An interlayer exciton above a metal gate

The carriers' planes are d = 2 apart, and the nearer is 1 from the gate, so v = 1/√(r² + 4) − 1/√(r² + 16). In excitonic units the relative motion in the continuum plane has H = −½∇² + V, with V = −v. Enclose E, the lowest level with angular momentum m = 0.

Bounds are rounded outwards (lower ones down, upper ones up), and coefficients so as to raise the parabola. Gaps and percentages come from the printed numbers.

Near 0, v ≈ 0.25, and far out v ≈ 6/r³. Since V ≥ −1/r, the Coulomb level with no nodes, n = 1/2, gives E ≥ −1²/(2·0.5²) = −2. V is concave in r², so it lies below the parabola −0.1427 + 0.007292r² that touches at r = 2.9. Its frequency is ω = √0.014584, so E ≤ −0.1427 + ω ≤ −0.0219.

The positive function ψ = (r + 0.88)^(0.352) exp(−0.4r) has
  Hψ/ψ = V − 0.08 + 0.3408/(r + 0.88) + 0.114048/(r + 0.88)².
Interval arithmetic shows that this exceeds −0.0828 everywhere, so by Barta's theorem E does too.
Some values, each from the unrounded v:
r | r·v | V | parabola | Hψ/ψ
0.09 | 0.0225 | −0.250 | −0.143 | 0.143
0.3 | 0.0736 | −0.245 | −0.142 | 0.0456
0.7 | 0.158 | −0.226 | −0.139 | −0.0443
1 | 0.205 | −0.205 | −0.135 | −0.0711
2 | 0.260 | −0.130 | −0.114 | −0.0779
3 | 0.232 | −0.0774 | −0.0771 | −0.0619
4 | 0.187 | −0.0468 | −0.0260 | −0.0522
7 | 0.0933 | −0.0133 | 0.215 | −0.0482
10 | 0.0521 | −0.00521 | 0.587 | −0.0529

Temple's E ≥ ⟨H⟩ − variance/(ρ − ⟨H⟩) needs a floor ρ under all but one level of m = 0. Counting nodes in a staircase below V gives ρ = −0.0001. The trial φ = (1 + 0.53r)exp(−0.53r) has Hφ = (0.2809 − 0.0744385r)exp(−0.53r) + Vφ, so ⟨H⟩ ≈ 0.0468167 − 0.1065243 = −0.0597076, the first term being kinetic, with variance 9.84e-5. Subtracting 9.84e-5/0.0596 gives E ≥ −0.0614.

Lehmann's and Ritz's bounds from (1 + αr)exp(−αr), with a geometric sequence of α chosen afresh in each row. The moments (uncertified) are Ritz's, and the variance is that of the mixture with the highest Temple bound. Gaps are relative to the binding at the best upper bound.
functions | first α | ratio | ⟨r⟩ | ⟨v⟩ | variance | lower | upper | gap/binding | seconds, given the α
1 | 0.53 | – | 2.94 | 0.107 | 9.8e-5 | −0.0614 | −0.0597 | 0.028 | 0.02
2 | 0.54 | 3 | 2.89 | 0.108 | 3.4e-5 | −0.06027 | −0.05971 | 0.0094 | 0.02
3 | 0.33 | 2 | 2.97 | 0.107 | 5.4e-6 | −0.059853 | −0.059785 | 0.0011 | 0.03
5 | 0.4 | 1.5 | 2.95 | 0.107 | 4.1e-7 | −0.0598264 | −0.0598218 | 7.7e-5 | 0.04
8 | 0.3 | 1.5 | 2.95 | 0.107 | 1.4e-9 | −0.059822111 | −0.059822088 | 3.8e-7 | 0.05

So −0.059822111 ≤ E ≤ −0.059822088. Half of the variance comes from r < 0.95 with one function, and from r < 2.7 with 8. Relative to the binding energy, the earlier lower bounds fall short of the best upper one by 3240% (Coulomb) and 38% (Barta).

Varying d:
d | parabola | lower | upper
0.7 | −0.0585 | −0.216637 | −0.216635
1.4 | −0.0331 | −0.097005 | −0.097004
2 | −0.0219 | −0.059823 | −0.059822
2.8 | −0.0139 | −0.036409 | −0.036408
5.6 | −0.00473 | −0.011767 | −0.011765